Local energies for the Ising model in a tilted field on a star with three arms

The bonds ⟨ij⟩ are 1–2, 1–3, 1–4. With Pauli matrices, H = Σ J ZᵢZⱼ − Σ h Xᵢ − Σ b Zᵢ. Enclose the lowest eigenvalue E₀ for
  (a) J = 1; h = 2; b = 2 on site 1 and 1 elsewhere
  (b) J = 1; h = 4; b = 2
  (c) J = −1; h = 3 on site 1 and 2 elsewhere; b = 3 on site 1 and 2 elsewhere

Bounds are rounded outwards (lower ones down, upper ones up). Percentages come from the rounded numbers as printed.

(a) No off-diagonal element is positive, so by Perron–Frobenius some ground state is nonnegative and has every symmetry. Up to the site permutations (2 3 4) and (2 3), the amplitudes (with their weights) are ψ₁ on ↑↑↑↑ (1), ψ₂ on ↓↑↑↑ (1), ψ₃ on ↑↓↑↑ (3), ψ₄ on ↓↓↑↑ (3), ψ₅ on ↑↓↓↑ (3), ψ₆ on ↓↓↓↑ (3), ψ₇ on ↑↓↓↓ (1), ψ₈ on ↓↓↓↓ (1). The weight w counts the configurations that share an amplitude. H is symmetric for the squared norm Σ wψ², and ⟨H⟩ = Σ wψ(Hψ)/Σ wψ². On the amplitudes, H acts as
  (Hψ)₁ = −2ψ₁ − 2ψ₂ − 6ψ₃
  (Hψ)₂ = −2ψ₁ − 4ψ₂ − 6ψ₄
  (Hψ)₃ = −2ψ₁ − 2ψ₃ − 2ψ₄ − 4ψ₅
  (Hψ)₄ = −2ψ₂ − 2ψ₃ − 4ψ₆
  (Hψ)₅ = −4ψ₃ − 2ψ₅ − 2ψ₆ − 2ψ₇
  (Hψ)₆ = −4ψ₄ − 2ψ₅ + 4ψ₆ − 2ψ₈
  (Hψ)₇ = −6ψ₅ − 2ψ₇ − 2ψ₈
  (Hψ)₈ = −6ψ₆ − 2ψ₇ + 8ψ₈
The row sums are −10, −12, −10, −8, −10, −4, −10, 0, so E₀ ≥ −12 (Gershgorin).

For any positive ψ, the lowest level is a weighted average of the entry-by-entry ratios Hψ/ψ, as the overlap of ψ with that nonnegative ground state shows. So the least ratio is a lower bound (Barta), while ⟨H⟩ is an upper bound. ψ = (3, 3, 3, 2, 3, 2, 3, 1) gives Hψ = (−30, −30, −28, −20, −28, −8, −26, −10), with ratios of about −10, −10, −9.33, −10, −9.33, −4, −8.67, −10. The least gives E₀ ≥ −10, and ⟨H⟩ = (−90 − 90 − 252 − 120 − 252 − 48 − 78 − 10)/(9 + 9 + 27 + 12 + 27 + 12 + 9 + 1) = −470/53 ≤ −8.8679.

ψ = (14, 15, 12, 8, 11, 5, 10, 3) gives Hψ = (−130, −136, −112, −74, −100, −40, −92, −26), with ratios of about −9.29, −9.07, −9.33, −9.25, −9.09, −8, −9.2, −8.67. The least gives E₀ ≥ −28/3 ≥ −9.3334, and ⟨H⟩ = (−1820 − 2040 − 4032 − 1776 − 3300 − 600 − 920 − 78)/(196 + 225 + 432 + 192 + 363 + 75 + 100 + 9) = −7283/796 ≤ −9.1494.

Hence −9.3334 ≤ E₀ ≤ −9.1494, a gap of 3.6% of the trial energy's depth below the best unsymmetrized configuration (at −4). Numerically (uncertified) E₀ ≈ −9.1576, so the lower bound has 96% of the slack.

(b) Now
  (Hψ)₁ = −5ψ₁ − 4ψ₂ − 12ψ₃
  (Hψ)₂ = −4ψ₁ − 7ψ₂ − 12ψ₄
  (Hψ)₃ = −4ψ₁ − 3ψ₃ − 4ψ₄ − 8ψ₅
  (Hψ)₄ = −4ψ₂ − 4ψ₃ − ψ₄ − 8ψ₆
  (Hψ)₅ = −8ψ₃ − ψ₅ − 4ψ₆ − 4ψ₇
  (Hψ)₆ = −8ψ₄ − 4ψ₅ + 5ψ₆ − 4ψ₈
  (Hψ)₇ = −12ψ₅ + ψ₇ − 4ψ₈
  (Hψ)₈ = −12ψ₆ − 4ψ₇ + 11ψ₈
The row sums are −21, −23, −19, −17, −17, −11, −15, −5, so E₀ ≥ −23.

ψ = (5, 5, 4, 3, 3, 2, 3, 2) gives Hψ = (−93, −91, −68, −55, −55, −34, −41, −14), with ratios of about −18.6, −18.2, −17, −18.33, −18.33, −17, −13.67, −7. The least gives E₀ ≥ −93/5 = −18.6, and ⟨H⟩ = (−465 − 455 − 816 − 495 − 495 − 204 − 123 − 28)/(25 + 25 + 48 + 27 + 27 + 12 + 9 + 4) = −1027/59 ≤ −17.4067.

ψ = (17, 18, 12, 10, 9, 6, 7, 4) gives Hψ = (−301, −314, −216, −178, −157, −102, −117, −56), with ratios of about −17.71, −17.44, −18, −17.8, −17.44, −17, −16.71, −14. The least gives E₀ ≥ −18, and ⟨H⟩ = (−5117 − 5652 − 7776 − 5340 − 4239 − 1836 − 819 − 224)/(289 + 324 + 432 + 300 + 243 + 108 + 49 + 16) ≤ −17.6053.

Hence −18 ≤ E₀ ≤ −17.6053, a gap of 3.7% of the trial energy's depth below the best unsymmetrized configuration (at −7). Numerically E₀ ≈ −17.6190, so the lower bound has 97% of the slack.

(c) Now
  (Hψ)₁ = −12ψ₁ − 3ψ₂ − 6ψ₃
  (Hψ)₂ = −3ψ₁ − 6ψ₄
  (Hψ)₃ = −2ψ₁ − 6ψ₃ − 3ψ₄ − 4ψ₅
  (Hψ)₄ = −2ψ₂ − 3ψ₃ + 2ψ₄ − 4ψ₆
  (Hψ)₅ = −4ψ₃ − 3ψ₆ − 2ψ₇
  (Hψ)₆ = −4ψ₄ − 3ψ₅ + 4ψ₆ − 2ψ₈
  (Hψ)₇ = −6ψ₅ + 6ψ₇ − 3ψ₈
  (Hψ)₈ = −6ψ₆ − 3ψ₇ + 6ψ₈
The row sums are −21, −9, −15, −7, −9, −5, −3, −3, so E₀ ≥ −21.

ψ = (6, 2, 2, 1, 1, 1, 1, 1) gives Hψ = (−90, −24, −31, −12, −13, −5, −3, −3), with ratios −15, −12, −15.5, −12, −13, −5, −3, −3. The least gives E₀ ≥ −31/2 = −15.5, and ⟨H⟩ = (−540 − 48 − 186 − 36 − 39 − 15 − 3 − 3)/(36 + 4 + 12 + 3 + 3 + 3 + 1 + 1) = −290/21 ≤ −13.8095.

ψ = (19, 5, 6, 2, 2, 1, 1, 1) gives Hψ = (−279, −69, −88, −28, −29, −12, −9, −3), with ratios of about −14.68, −13.8, −14.67, −14, −14.5, −12, −9, −3. The least gives E₀ ≥ −279/19 ≥ −14.6843, and ⟨H⟩ = (−5301 − 345 − 1584 − 168 − 174 − 36 − 9 − 3)/(361 + 25 + 108 + 12 + 12 + 3 + 1 + 1) = −7620/523 ≤ −14.5697.

Hence −14.6843 ≤ E₀ ≤ −14.5697, a gap of 4.5% of the trial energy's depth below the best unsymmetrized configuration (at −12). Numerically E₀ ≈ −14.5982, so the lower bound has 75% of the slack.